Sums of squares for a spin-½ chain with XXX, XZ and ZX terms

Each site n ∈ ℤ has a spin ½, with Pauli matrices Xₙ, Yₙ, Zₙ, and

H = Σₙ [−XₙXₙ₊₁Xₙ₊₂ − XₙZₙ₊₁ − ZₙXₙ₊₁].

Bound the ground-state energy per site, e, by writing H as a constant plus squares.

Bounds are rounded outwards (lower ones down, upper ones up), but values after ≈ are rounded to the nearest. Gaps come from the printed numbers.

Term by term, e ≥ −3. Anticommuting terms do better, with a term shared among its translates where that helps: (−0.5X₁Z₂ − 0.5X₂Z₃)² = 0.5 and (−X₁X₂X₃ − 0.5Z₁X₂ − 0.5Z₂X₃)² = 1.5, so e ≥ −√0.5 − √1.5 ≥ −1.932.

A square A†A has a nonnegative mean, and a Pauli string's lies in [−1, 1]. Write ≃ for equality once summed over translates.
A = 5 − 3Z₁X₂ − 3Z₂X₃ − 3X₁X₂X₃ has A†A = 52 − 30Z₁X₂ − 30Z₂X₃ − 30X₁X₂X₃ ≃ 52 − 60Z₁X₂ − 30X₁X₂X₃.
B = 5 − 3X₁Z₂ − 3X₂Z₃ − 3X₂X₃X₄ has B†B = 52 − 30X₁Z₂ − 30X₂Z₃ − 30X₂X₃X₄ ≃ 52 − 60X₁Z₂ − 30X₁X₂X₃.
The summand of H is then ≃ (1/60) A†A + (1/60) B†B − 26/15, so e ≥ −26/15 ≈ −1.7333.

A better choice:
C = 12 − 7X₁Z₂ − 7X₂Z₃ − 4X₁X₂X₃ − 4X₂X₃X₄ has C†C = 274 − 168X₁Z₂ − 168X₂Z₃ + 32X₁X₄ − 96X₁X₂X₃ − 96X₂X₃X₄ ≃ 274 − 336X₁Z₂ + 32X₁X₄ − 192X₁X₂X₃.
D = 6 − iX₁Y₂ − iX₂Y₃ − 3Z₃X₄ − 3Z₄X₅ + iY₁X₃ − 3X₂X₃X₄ − X₃X₄X₅ has D†D = 67 − 42Z₃X₄ − 36Z₄X₅ + 6X₂X₅ − 30X₂X₃X₄ − 12X₃X₄X₅ + 6Y₁Y₃X₄ − 6X₁Z₂X₃X₄ − 2X₂Z₃X₄X₅ ≃ 67 − 78Z₁X₂ + 6X₁X₄ − 42X₁X₂X₃ + 6Y₁Y₃X₄ − 8X₁Z₂X₃X₄.
E = 5 − 5iX₁Y₂ + iX₂Y₃ + 2iY₂Z₃ − 2Z₃X₄ − 5iY₁X₃ − 10X₁X₂X₃ + 3X₂X₃X₄ has E†E = 193 − 100Z₁X₂ − 104Z₂X₃ − 26Z₃X₄ − 60X₁X₄ − 100X₁X₂X₃ + 26X₂X₃X₄ − 20Y₁Y₃X₄ + 30X₁Z₂X₃X₄ ≃ 193 − 230Z₁X₂ − 60X₁X₄ − 74X₁X₂X₃ − 20Y₁Y₃X₄ + 30X₁Z₂X₃X₄.
F = 1 − Z₃X₄ − Z₄X₅ + iY₁X₃ + X₁X₂X₃ − X₂X₃X₄ has F†F = 6 − 2Z₁X₂ − 2Z₃X₄ − 2Z₄X₅ − 2X₁X₄ + 2X₁X₂X₃ − 2X₂X₃X₄ + 2Y₁Y₃X₄ − 2X₁X₂X₃Z₄X₅ ≃ 6 − 6Z₁X₂ − 2X₁X₄ + 2Y₁Y₃X₄ − 2X₁X₂X₃Z₄X₅.
The summand of H is then ≃ 0.00298 C†C + 0.0065 D†D + 0.0021 E†E + 0.002 F†F − 1.66932 + 0.00128 X₁Z₂ + 0.002 Z₁X₂ − 0.00436 X₁X₄ + 0.00056 X₁X₂X₃ − 0.001 Y₁Y₃X₄ − 0.011 X₁Z₂X₃X₄ + 0.004 X₁X₂X₃Z₄X₅, so e ≥ −1.69352, after subtracting the sizes of the leftover strings.

Matrix-product states of bond dimension χ give e ≤ −1.5557 (χ = 2) and −1.5588 (χ = 4 to 32). From its unrounded means, the best has ⟨C†C⟩ = 20.5, ⟨D†D⟩ = 5.5, ⟨E†E⟩ = 7.3 and ⟨F†F⟩ = 0.99. With their weights these contribute 0.061 + 0.036 + 0.015 + 0.002 = 0.114 to its excess of about 0.135 over −1.69352, and the leftover strings the rest. The best product state found has −1.5174, which puts the correlation energy at about 0.0414. Gaps to −1.5588 below are fractions of that.

A semidefinite program finds the best squares built from all strings, of limited length, in a window of sites, with leftover terms of H bounded by their size:

most factors | most sites spanned | window | strings | e ≥ | gap | time
1 | 1 | 4 | 13 | −3 | 35× | 0.02 s
1 | 1 | 12 | 37 | −3 | 35× | 0.03 s
2 | 2 | 4 | 40 | −1.625 | 160% | 0.03 s
2 | 2 | 10 | 112 | −1.581 | 54% | 0.4 s
2 | 3 | 6 | 100 | −1.571 | 29% | 0.2 s
3 | 3 | 4 | 112 | −1.625 | 160% | 0.2 s
3 | 3 | 6 | 208 | −1.5680 | 22% | 2 s
2 | 3 | 10 | 184 | −1.5634 | 11% | 2 s

So −1.5634 ≤ e ≤ −1.5588. The lower bound comes from the row (2, 3, 10), by a separate certificate that is not printed. The row (2, 3, 6) falls from −1.571 to −1.576 when the squares may not use Xₙ anywhere, −1.574 without XₙXₙ₊₁, −1.573 without Yₙ, −1.573 without YₙXₙ₊₁, −1.573 without XₙYₙ₊₁, −1.572 without XₙZₙ₊₁, −1.572 without ZₙXₙ₊₁ and −1.572 without the identity. Other strings, which it uses no more than these, were not tested.

uncertified mean | best row's optimum | trial state
XₙXₙ₊₁Xₙ₊₂ | 0.582 | 0.601
XₙZₙ₊₁ | 0.491 | 0.479
ZₙXₙ₊₁ | 0.491 | 0.479
XₙXₙ₊₃ | 0.676 | 0.714
YₙYₙ₊₂Xₙ₊₃ | −0.054 | −0.045
XₙZₙ₊₁Xₙ₊₂Xₙ₊₃ | 0.334 | 0.363